Critical couplings of the Pöschl–Teller well, from Birman–Schwinger traces

In the continuum in three dimensions, H = −∇² − g v(r) (ħ = 1, mass ½), with v(r) = sech²(r). Bound states with ℓ = 0 appear at couplings g₁ < g₂ < …. Bound the first two from the sums Tₙ = Σⱼ gⱼ⁻ⁿ, then repeat for ℓ = 1 and for ℓ = 2.

Bounds are rounded outwards (lower ones down, upper ones up). Percentages come from the printed numbers.

At zero energy the radial function is f, with f″ + 2f′/r = −g v f and f(0) = 1. It decays when the Jost function D(g) = f(∞) vanishes. Expanding f = Σ(−g)ⁿfₙ gives f₀ = 1 and fₙ₊₁(r) = ∫₀^r s v(s) [1 − s/r] fₙ(s) ds, and these nested integrals were enclosed with piecewise Taylor polynomials in 0.3 s. With D = Σ(−g)ⁿdₙ:

d₁ = ∫ r v dr ≈ 0.6931472
d₂ ≈ 0.1109067, d₃ ≈ 0.007740937, d₄ ≈ 0.0003016949, d₅ ≈ 7.497963×10⁻⁶

Decimals are shown rounded, and later steps use unrounded values. D is the determinant Π(1 − g/gⱼ) of a positive kernel, so T₁ = d₁, T₂ = d₁T₁ − 2d₂, and so on by Newton's identities:

T₂ ≈ 0.4804530 − 0.2218133 ≈ 0.2586397
T₃ ≈ 0.1792754 − 0.07687463 + 0.02322281 ≈ 0.1256236
T₄ ≈ 0.087075617 − 0.028684864 + 0.005365609 − 0.001206780 ≈ 0.06254958
T₅ ≈ 0.03125406

Positivity means Tₙ^(−1/n) < g₁ < Tₙ₋₁/Tₙ. By Bonferroni's inequalities, the first zero of D cut off at order n is a lower bound for odd n and an upper one for even n. A validated node count gives 1.9999999 < g₁ < 2.0000001, and brackets give each printed bound's relative error, from the middle of that interval.

n | Tₙ^(−1/n) | Tₙ₋₁/Tₙ | zero at order n
1 | 1.44 (28%) | none | 1.44 (28%)
2 | 1.966 (1.7%) | 2.68 (34%) | 2.26 (13%)
3 | 1.9966 (0.17%) | 2.059 (3.0%) | 1.986 (0.70%)
4 | 1.99960 (0.020%) | 2.0084 (0.42%) | 2.00070 (0.035%)
5 | 1.999948 (0.0026%) | 2.0014 (0.070%) | 1.999975 (0.0013%)

Four traces also define a 2×2 Ritz problem, (T₁ − gT₂)(T₃ − gT₄) = (T₂ − gT₃)², or g² − 27.40000g + 50.89476 = 0. Its roots G₁ ≈ 2.00405 and G₂ ≈ 25.396 give g₁ ≤ 2.0041, 2.0 times closer than T₃/T₄, and g₂ ≤ 25.4. Taking G₂⁻⁴ ≈ 2.40×10⁻⁶ out of T₄ raises that trace's bound from 1.999603 to g₁ ≥ 1.999622, which removes 4.8% of its error. Taking G₁⁻² ≈ 0.24899 out of T₂ gives g₂ ≥ 10.1, which is 16% below the node count's g₂ ≈ 12.000.

For ℓ = 1, the kernel is [1 − (s/r)³]/3:
d₁ = ∫ r v dr/3 ≈ 0.2310491
d₂ ≈ 0.01979468, d₃ ≈ 0.0008944176, d₄ ≈ 0.00002501734
T₂ ≈ 0.05338367 − 0.03958936 ≈ 0.01379431
T₃ ≈ 0.003187162 − 0.004573542 + 0.002683253 ≈ 0.001296873
T₄ ≈ 0.00029964135 − 0.00027305394 + 0.00020665435 − 0.00010006938 ≈ 0.0001331724
Then g² − 83.02058g + 704.8974 = 0, so 9.309 ≤ g₁ ≤ 9.61 and, from T₂, 18.4 ≤ g₂ ≤ 73.5.

For ℓ = 2, the kernel is [1 − (s/r)⁵]/5:
d₁ = ∫ r v dr/5 ≈ 0.1386294
d₂ ≈ 0.008019272, d₃ ≈ 0.0002642738, d₄ ≈ 5.688041×10⁻⁶
T₂ ≈ 0.0192181206 − 0.0160385434 ≈ 0.003179577
T₃ ≈ 0.0004407830 − 0.0011117071 + 0.0007928215 ≈ 0.0001218974
T₄ ≈ 0.00001689856987 − 0.00002549789289 + 0.00003663613468 − 0.00002275216225 ≈ 5.284649×10⁻⁶
Then g² − 177.4851g + 3492.264 = 0, so 20.85 ≤ g₁ ≤ 22.6 and, from T₃, 30.7 ≤ g₂ ≤ 155.

In these two cases node counts give g₁ ≈ 9.3591 and 21.233, and g₂ ≈ 24.861 and 42.210, so g₂/g₁ goes from 6.00 to 2.66 and 1.99. Bargmann's 1/T₁ now falls short of g₁ by 54% and 66%, and T₂^(−1/2) by 9.0% and 16%. These intervals don't order the second ℓ = 0 level and the first ℓ = 2 level, which the node count puts at g ≈ 12.000 and 21.233.